Free energy of a mixed-spin Heisenberg cluster of five sites

Quantum spins a, b, c of size 3/2 and d, e of size 5/2 have H = ΣJ S·S′ = a·b + a·d + a·e + b·d + b·e + c·d + c·e + d·e. With ħ and Boltzmann's constant 1, bound F = −T ln Z at T = 4.

Bounds are rounded outwards (lower ones down, upper ones up), and the gaps between them come from the printed numbers.

There are 4³ × 6² = 2304 states. With X = S(S + 1) = 15/4 and 35/4, the means mₙ of Hⁿ over them are m₁ = 0, m₂ = ΣJ²XX′/3 = ((15/4)² + 6×(15/4)×(35/4) + (35/4)²)/3 = 575/6 and, with five triangles, abd, abe, ade, bde and cde, m₃ = (2/3)ΣΠ(JX) − ΣJ³XX′/6 = (2/3)(2×7875/64 + 3×18375/64) − (575/2)/6 = 66275/96. Exact integer traces give the next ones as 2770555/96, 195627475/384, 1988615645/128, 195343268855/512.

Adding angular momenta, (a·b + a·e + b·e) ≥ −31/4, d·(a + b) ≥ −10 and (c·d + c·e + d·e) ≥ −41/4, so H ≥ −28. Parallel spins give the ceiling 31.

Z/2304 is the mean over the spectrum of φ(x) = exp(−(1/4)x), whose derivatives alternate in sign. A Gauss, Radau or Lobatto rule replaces the spectrum by a few weighted nodes with the same first K moments. It fixes none, one or both of those two ends as nodes, and the others are the roots of an orthogonal polynomial. By Hermite's remainder it overestimates Z if it has a node at −28, and otherwise underestimates it.
K = 2: Radau gives (575/5279) φ(−28) + 0.8911 φ(575/168) ≈ 119.45 + 0.38, so F ≥ −50.114.
   Radau gives 0.9093 φ(−575/186) + (575/6341) φ(31) ≈ 1.9695 + 4×10⁻⁵, so F ≤ −33.680.
K = 3: Lobatto gives 0.049136 φ(−28) + 0.8915 φ(−0.5217) + 0.05938 φ(31) ≈ 53.88 + 1.02 + 3×10⁻⁵, so F ≥ −46.992.
   Gauss, from the roots of 1104x² − 7953x − 105800, gives 0.6727 φ(−6.829) + 0.3273 φ(14.03) ≈ 3.709 + 0.010, so F ≤ −36.223.
K = 4: Radau, from the roots of x² − 12.031x − 79.311, gives 0.015863 φ(−28) + 0.7468 φ(−4.731) + 0.2373 φ(16.76) ≈ 17.396 + 2.437 + 0.004, so F ≥ −42.920.
   Radau, from the roots of x² + 0.20603x − 72.927, gives 0.5278 φ(−8.643) + 0.4466 φ(8.437) + 0.02561 φ(31) ≈ 4.580 + 0.054 + 1×10⁻⁵, so F ≤ −37.103.
K = 5: Lobatto, from the roots of x² − 3.6628x − 74.945, gives 0.0064360 φ(−28) + 0.61270 φ(−7.0173) + 0.36059 φ(10.680) + 0.020278 φ(31) ≈ 7.058 + 3.541 + 0.025 + 9×10⁻⁶, so F ≥ −40.423.
   Gauss, from the roots of x³ − 16.010x² − 185.82x + 843.90, gives 0.391593 φ(−10.2272) + 0.5143 φ(3.654) + 0.09413 φ(22.58) ≈ 5.0494 + 0.2063 + 0.0003, so F ≤ −37.607.
K = 6: Radau, from the roots of x³ − 21.539x² − 119.29x + 1282.5, gives 0.0026702 φ(−28) + 0.4857 φ(−8.765) + 0.4432 φ(6.027) + 0.06842 φ(24.28) ≈ 2.9282 + 4.3453 + 0.0982 + 0.0002, so F ≥ −38.961.
   Radau, from the roots of x³ − 4.0488x² − 183.35x − 28.369, gives 0.27825 φ(−11.577) + 0.52554 φ(−0.1553) + 0.18264 φ(15.78) + 0.013572 φ(31) ≈ 5.028 + 0.546 + 0.004 + 6×10⁻⁶, so F ≤ −37.844.

Twenty traces took 2 s. Gaps are relative to −T ln 2304 − F, which is 7.02 at the last row's midpoint, and some odd K are skipped.
K | F ≥ | F ≤ | gap
6 | −38.961 | −37.844 | 16%
7 | −38.275 | −37.930 | 4.9%
8 | −38.088 | −37.972 | 1.7%
9 | −38.009 | −37.982 | 0.38%
10 | −37.9949 | −37.9869 | 0.11%
12 | −37.98845 | −37.98806 | 0.0056%
14 | −37.988137 | −37.988121 | 0.00023%
15 | −37.9881255 | −37.9881233 | 3.1×10⁻⁵%
For the lower bound at K = 6, the bond-by-bond floor −44 gives −42.410, and the floor −18.51 from a certified diagonalization gives −38.255.

The susceptibility has χT = tr M²e^(−H/T)/Z, with M = ΣSᶻ. The same rules bound that trace, on the spectrum weighted by M², and it is divided by the opposite bound on Z. The mean of M² over all states is ΣX/3 = 115/12, that of M²H is (2/9)ΣJXX′ = 575/9, and higher powers of H give 23225/16, 30794065/1152, 252459725/384, 74369839105/4608. With K = 12:
T | F ≥ | F ≤ | χT ≥ | χT ≤
16 | −126.452 | −126.451 | 6.518 | 6.519
8 | −66.399 | −66.398 | 4.778 | 4.779
4 | −37.989 | −37.988 | 3.048 | 3.049
2 | −25.63 | −25.47 | 1.57 | 1.96
1 | −24.77 | −20.49 | 0.009 | no useful bound